Frustrating spins 2 on a fan of 3 triangles

All 5 sites have spin s = 2. H = Σ J Sᵢ·Sⱼ over 7 bonds:
J = 2 on 1–5, 4–5
J = 1 on 1–2, 3–4
J = x on 2–3, 2–5, 3–5
As x rises from 0, bound the first point x* at which the ground state's total spin changes.

Bounds are rounded outwards (lower ones down, upper ones up), and the intercepts and slopes of the states' lines are rounded up. Percentages come from the printed bounds.

Write H = A + xB. For x ≤ 0, Lieb–Mattis applies to the sublattices {1,4} and {2,3,5}, of spins 2×2 = 4 and 3×2 = 6, so S = 2. Let E be the lowest energy with S = 2, and F that of the other 10 sectors. Certified diagonalization (<0.1 s) gives, at x = 0:
S | multiplets | energy ≥ | slope ⟨B⟩ ≤
0 | 16 | −26.541 | 0.155
1 | 45 | −27.851 | 5.044
2 | 65 | −29.166 | 11.112
3 | 70 | −26.899 | 10.537
4 | 64 | −23.868 | 9.639
5 | 51 | −20.015 | 8.340
The 5 sectors left out have energy ≥ −15.207.

Split B into solvable pieces, with S(…) summing spins:
  0.5 S(2,3,5)² ≥ 0
Subtract the squares' s(s+1) terms, 1.5×6 = 9. So B ≥ −9. By Weyl, F ≥ −27.851 − 9x while E's state at x = 0 gives E ≤ −29.165 + 11.112x, so x* ≥ 1.314/20.112 ≥ 0.0653.

E and F are concave, so they lie above their chords and below their states' lines ⟨A⟩ + x⟨B⟩. The spin holds while one of E's lines is under F's chords, and has changed once one of F's lines is under E's chords. A coarse scan first finds the spin changed at x = 0.5, so start there.
x = 0.5: E ≥ −24.899 with line −22.642 − 4.513x, and F ≥ −26.605 (S = 0) with line −26.359 − 0.491x.
  −29.165 + 11.112x minus F's chord is −1.314 at 0 and 2.996 at 0.5, so x* ≥ 0.5×1.314/4.31 ≥ 0.15.
  −26.359 − 0.491x minus E's chord is 2.807 at 0 and −1.7055 at 0.5, so x* ≤ 0.5×2.807/4.5125 ≤ 0.32.
x = 0.2: E ≥ −26.977 with line −29.124 + 10.737x, and F ≥ −26.872 (S = 1) with line −27.812 + 4.706x.
  [0, 0.2] is safe: at worst, at 0.2, −26.976 < −26.872.
  −29.124 + 10.737x minus F's chord is −0.1046 at 0.2 and 2.8495 at 0.5, so x* ≥ 0.2 + 0.3×0.1046/2.9541 ≥ 0.210.
  −27.812 + 4.706x minus E's chord is 0.1062 at 0.2 and −0.56 at 0.5, so x* ≤ 0.2 + 0.3×0.1062/0.6662 ≤ 0.248.
x = 0.27: E ≥ −26.233 with line −29.074 + 10.525x, and F ≥ −26.549 (S = 1) with line −27.765 + 4.507x.
  −29.124 + 10.737x minus F's chord is −0.1046 at 0.2 and 0.32399 at 0.27, so x* ≥ 0.2 + 0.07×0.1046/0.42859 ≥ 0.2170.
  −27.812 + 4.706x minus E's chord is 0.1062 at 0.2 and −0.30838 at 0.27, so x* ≤ 0.2 + 0.07×0.1062/0.41458 ≤ 0.2180.
x = 0.2175: E ≥ −26.7894 with line −29.1143 + 10.6897x, and F ≥ −26.7899 (S = 1) with line −27.804 + 4.6632x.
  −29.1143 + 10.6897x minus F's chord is −0.10436 at 0.2 and 0.00060975 at 0.2175, so x* ≥ 0.2 + 0.0175×0.10436/0.10496975 ≥ 0.2173.
  −27.804 + 4.6632x minus E's chord is 0.10564 at 0.2 and −0.000354 at 0.2175, so x* ≤ 0.2 + 0.0175×0.10564/0.105994 ≤ 0.2175.

So 0.2173 ≤ x* ≤ 0.2175. The width is 0.092% of the lower end, and Weyl's bound reached 30% of that end. To first order in x, S = 1 would cross at (−27.851 + 29.166)/(11.112 − 5.044) ≈ 0.217. Classical spins start to cant near 0.222. Further diagonalization finds a ground state with S = 1 at x = 0.218; S = 0 at x = 0.5; S = 1 at x = 1; S = 2 at x = 1.5 and 2; S = 3 at x = 3, 5 and 10.